Order of two Bloch levels at L in a hexagonal lattice with space group P3̄m1

A particle in the infinite continuum has H = −∇² + V, with

V = C₁ − 0.5 C₂
C₁ = cos z
C₂ = cos(x + z) + cos(y − z) + cos(x − y − z)

The coordinates are the phases bᵢ·r of the cell's reciprocal basis, so ∇² = ∂x² + ∂x∂y + ∂y² + 1.5∂z², with energies in units of ħ²b₁²/2m. Reciprocal vectors G = (h, j, l) have integer entries, and |G|² = h² + hj + j² + 1.5l².

At Bloch vector k = (1/2, 0, 1/2), sector A is even under (x, y, z) → (−x, −x + y, −z), and odd under (x, x − y, z). Sector B is odd under (x, x − y, z) and (−x, −x + y, −z). Bound their lowest levels, E_A and E_B, and Δ = E_B − E_A.

Bounds are rounded outwards (lower ones down, upper ones up), and each term in a sum's upper bound is rounded up. Percentages, and bounds on Δ for this V, come from the printed numbers.

Term by term V ≥ −(1×1 + 0.5×3) = −2.5, and subdividing the cell proves V ≥ v = −2.18.

Sector A has symmetrized waves of kinetic energy 1.125, 2.125, 2.125, …, of which six are needed.

function | kinetic energy t | mean square
f₁ = sin(x/2 − y) cos(z/2) | 1.125 | 1/4
f₂ = sin(3x/2 − y + z/2) − sin(x/2 + y + z/2) | 2.125 | 1
f₃ = sin(3x/2 − 2y − z/2) + sin(x/2 − 2y + z/2) | 3.625 | 1
f₄ = sin(x/2 − y) cos(3z/2) | 4.125 | 1/4
f₅ = sin(3x/2 − y + 3z/2) − sin(x/2 + y + 3z/2) | 5.125 | 1
f₆ = sin(3x/2 − 2y − 3z/2) + sin(x/2 − 2y + 3z/2) | 6.625 | 1

C₁f₁ = (1/2) f₁ + (1/2) f₄
C₂f₁ = (1/4) f₂ + (1/4) f₃ + (1/4) f₅ + (1/4) f₆
Vf₁ = 0.5 f₁ − 0.125 f₂ − 0.125 f₃ + 0.5 f₄ − 0.125 f₅ − 0.125 f₆

So f₁ has energy θ = 1.125 + 0.5 = 1.625, and squared couplings (after normalization) w₂ = 0.125²×4 = 0.0625, w₃ = 0.125²×4 = 0.0625, w₄ = 0.5² = 0.25, w₅ = 0.125²×4 = 0.0625 and w₆ = 0.125²×4 = 0.0625. W = V − v is nonnegative with mean 2.68 in f₁, so Cauchy–Schwarz gives W ≥ |Wf₁⟩⟨Wf₁|/⟨f₁, Wf₁⟩ (Aronszajn). This rank-one term lifts the lowest level of −∇² + v from −1.055 to at least E, for any E between that and the next level, −0.055, at which Σ w/(t + v − E) ≤ 2.68²/(E + 1.055) − 2.68. At E = −0.07 the left side is 0.0625/0.015 + 0.0625/1.515 + 0.25/2.015 + 0.0625/3.015 + 0.0625/4.515 ≤ 4.167 + 0.042 + 0.125 + 0.021 + 0.014 = 4.369 and the right is at least 4.611, so E_A ≥ −0.07. V averages 0 in f₄, so f₁ + u f₄ has energy (1.625 + u + 4.125 u²)/(1 + u²), and u = −0.19 gives E_A ≤ 1.53.

Sector B starts at t = 1.125, 2.125, 2.125, …, of which six are needed.

function | t | mean square
g₁ = sin(x/2 − y) sin(z/2) | 1.125 | 1/4
g₂ = cos(3x/2 − y + z/2) − cos(x/2 + y + z/2) | 2.125 | 1
g₃ = cos(3x/2 − 2y − z/2) − cos(x/2 − 2y + z/2) | 3.625 | 1
g₄ = sin(x/2 − y) sin(3z/2) | 4.125 | 1/4
g₅ = cos(3x/2 − y + 3z/2) − cos(x/2 + y + 3z/2) | 5.125 | 1
g₆ = cos(3x/2 − 2y − 3z/2) − cos(x/2 − 2y + 3z/2) | 6.625 | 1

C₁g₁ = −(1/2) g₁ + (1/2) g₄
C₂g₁ = (1/4) g₂ − (1/4) g₃ − (1/4) g₅ + (1/4) g₆
Vg₁ = −0.5 g₁ − 0.125 g₂ + 0.125 g₃ + 0.5 g₄ + 0.125 g₅ − 0.125 g₆

Here θ = 1.125 − 0.5 = 0.625, and w₂ = 0.125²×4 = 0.0625, w₃ = 0.125²×4 = 0.0625, w₄ = 0.5² = 0.25, w₅ = 0.125²×4 = 0.0625 and w₆ = 0.125²×4 = 0.0625. Now W has mean 1.68, and E = −0.12 lies between −1.055 and −0.055. The sum is 0.0625/0.065 + 0.0625/1.565 + 0.25/2.065 + 0.0625/3.065 + 0.0625/4.565 ≤ 0.962 + 0.040 + 0.122 + 0.021 + 0.014 = 1.159, against 1.68²/0.935 − 1.68 ≥ 1.338, so E_B ≥ −0.12. V averages 0 in g₄, so g₁ + u g₄ has energy (0.625 + u + 4.125 u²)/(1 + u²), and u = −0.14 gives E_B ≤ 0.56.

So far −1.65 ≤ Δ ≤ 0.63, which leaves the order open. Now let P project on a sector's n functions of least kinetic energy, listed above or not. Ritz's upper bound ignores the rest. Schur's lower bound keeps the couplings to them, but lowers V to −2.18 among them. Aronszajn's lowers W = V + 2.18 ≥ 0 to WP(PWP)⁻¹PW, and also bounds the second level, which Temple's inequality needs.

sector | n | Ritz (upper) | Schur | Aronszajn | Temple | (upper − best lower)/splitting | time
A | 1 | 1.63 | −0.10 | −0.07 | no bound | 204% | 4 ms
A | 3 | 1.44 | 1.00 | 1.06 | no bound | 46% | 4 ms
A | 10 | 1.304 | 1.267 | 1.270 | 0.956 | 4.1% | 5 ms
A | 23 | 1.2831 | 1.2800 | 1.2801 | 1.2261 | 0.36% | 6 ms
A | 53 | 1.280745 | 1.280718 | 1.280718 | 1.279735 | 0.0032% | 10 ms
A | 120 | 1.28072157 | 1.28072151 | 1.28072151 | 1.28071836 | 7.2×10⁻⁶% | 27 ms
B | 1 | 0.63 | −0.17 | −0.12 | no bound | 90% | 4 ms
B | 3 | 0.58 | 0.30 | 0.34 | −0.11 | 29% | 4 ms
B | 10 | 0.465 | 0.440 | 0.442 | 0.369 | 2.8% | 5 ms
B | 23 | 0.4499 | 0.4480 | 0.4481 | 0.4356 | 0.22% | 6 ms
B | 53 | 0.448424 | 0.448406 | 0.448407 | 0.448183 | 0.0020% | 10 ms

Hence −0.83231457 ≤ Δ ≤ −0.83229751, and B is lower. Among all the levels at this k (uncertified), E_A is band 8 and E_B is band 3.

First-order perturbation theory gives Δ = −1. Second order gives 1.625 − 0.0625/1 − 0.0625/2.5 − 0.25/3 − 0.0625/4 − 0.0625/5.5 ≈ 1.427 for A, which is provably too high, by about 18% of |Δ|. For B it gives 0.625 − 0.0625/1 − 0.0625/2.5 − 0.25/3 − 0.0625/4 − 0.0625/5.5 ≈ 0.427, which is provably too low, by about 2.6% of |Δ|.

With λV in place of V, second order predicts Δ ≈ −λ.

λ | predicted | certified Δ
−1 | 1.00 | [0.832, 0.833]
0.25 | −0.250 | [−0.249, −0.248]
0.5 | −0.500 | [−0.490, −0.489]
1 | −1.00 | [−0.833, −0.832]
2 | −2.00 | [−0.921, −0.920]
4 | −4.00 | [−0.810, −0.809]